Glauber dynamics of the Ising ferromagnet in a field on the two-leg ladder

Every site of the two-leg ladder (each site has 2 leg bonds and 1 rung bond) has a spin + or −. A configuration's weight has a factor 5/4 per leg bond with equal spins, 5/2 per rung bond with equal spins and 2 per +. At rate 1 each site is redrawn given the rest. Bound the generator's least nonzero decay rate Δ, for all large periodic systems whose length is a multiple of 6 cells.

All bounds and ranges are rounded outwards (lower limits down, upper ones up). The percentage width comes from the printed bounds.

Dobrushin's bound. A one-site difference between two coupled copies heals at rate 1. It spreads to a neighbour no faster than its influence, the total variation by which it changes that neighbour's law. So Δ ≥ 1 − Σ influence. Throughout, outside neighbours are treated as independent, even if shared or adjacent, which only adds cases. A site's law, as one neighbour (the partner) changes, with one row for each value of its odds:
other neighbours | odds +:− without the partner | P(+) if the partner is +, − | influence
leg bond:
leg +, rung + | 25:4 | 125/141, 5/6 | 5/94
leg +, rung − | 1:1 | 5/9, 4/9 | 1/9
leg −, rung + | 4:1 | 5/6, 16/21 | 1/14
leg −, rung − | 16:25 | 4/9, 64/189 | 20/189
rung bond:
leg ++ | 25:8 | 125/141, 5/9 | 140/423
leg +− | 2:1 | 5/6, 4/9 | 7/18
leg −− | 32:25 | 16/21, 64/189 | 80/189
Here 1 − (2·1/9 + 1·80/189) gives Δ ≥ 67/189.

Pairs. Minus the generator is a sum H of projectors hₓ = 1 − (conditional average over site x), which commute unless adjacent, so H² ≥ H + Σ{h,h′} over bonds. Also {h,h′} ≥ −c(h + h′), with c the two sites' maximal correlation given the rest. The largest distinct values:
bond | their odds without each other | joint weights | c²
leg | 1:1, 1:1 | [[5,4], [4,5]] | 9²/(9·9·9·9) = 1/81
rung | 32:25, 32:25 | [[1024,320], [320,625]] | 537600²/(1344·945·1344·945) = 6400/35721
So the largest c on each bond equals the largest influence, and this gains nothing on Dobrushin.

The coefficient of h may depend on the other sites, which h leaves alone. An exact check shows {h,h′} + ah + a′h′ ≥ 0 with these a, listed by the site's odds without its partner, for partner +, −:
leg bond: 25:4 → 0.07, 0.03; 1:1 → 0.16, 0.08; 4:1 → 0.09, 0.05; 16:25 → 0.16, 0.08
rung bond: 25:8 → 0.41, 0.25; 32:25 → 0.47, 0.4; 2:1 → 0.45, 0.32
Over its bonds, a site's a add up to 2·0.07 + 0.41 = 0.55 amid leg ++, rung +; 0.03 + 0.09 + 0.45 = 0.57 amid leg +−, rung +; 2·0.16 + 0.25 = 0.57 amid leg ++, rung −; 0.08 + 0.16 + 0.32 = 0.56 amid leg +−, rung −; 2·0.05 + 0.47 = 0.57 amid leg −−, rung +; 2·0.08 + 0.4 = 0.56 amid leg −−, rung −. The largest possible sum is 0.57, so Δ ≥ 0.43.

Clusters. A semidefinite program shares the products in H² among the bonds and the connected sets of k sites, so that each set's Σb{h,h′} + Σah is ≥ 0 for every boundary. Then Δ ≥ 1 − Σa, summed over the sets that contain a site.
k | shapes | boundary cases | Δ ≥ (each a constant) | Δ ≥ (each a depends on the neighbours) | unknowns in the latter | seconds
2 | 2 | 16 | 0.354 | 0.454 | 14 | 0.02
3 | 2 | 60 | 0.390 | 0.489 | 55 | 0.1
4 | 5 | 173 | 0.431 | 0.4945 | 125 | 1
5 | 6 | 482 | 0.445 | 0.4965 | 264 | 24
Without the positive products of non-neighbours, k = 5 gives 0.472.

Upper bound. Δ ≤ ⟨H²⟩/⟨H⟩ for any test function. Take Σεₓuₓ, with u = 1, −1 on +, − and ε of one sign. With dₓ = hₓuₓ, the ratio is 1 + 2Σ_bonds Re(ε*ε′)⟨dd′⟩/Σ_sites |ε|²⟨d²⟩. Each average lies between its extremes over all boundary conditions of a surrounding patch:
patch | ⟨d²⟩ | ⟨dd′⟩ leg | ⟨dd′⟩ rung | Δ ≤
6 sites (0.01 s) | 0.567 to 0.605 | −0.0517 to −0.0371 | −0.223 to −0.201 | 0.546
10 sites (0.02 s) | 0.574 to 0.579 | −0.0415 to −0.0396 | −0.208 to −0.205 | 0.510
14 sites (0.04 s) | 0.5752 to 0.5758 | −0.0402 to −0.0399 | −0.2058 to −0.2055 | 0.5046
20 sites (0.5 s) | 0.57532 to 0.57537 | −0.040013 to −0.040008 | −0.2056 to −0.20557 | 0.5037
Per cell, the last is 1 + (−4·0.040008 − 2·0.20557)/(2·0.57537). So 0.4965 ≤ Δ ≤ 0.5037, a width of 1.4% of the upper bound.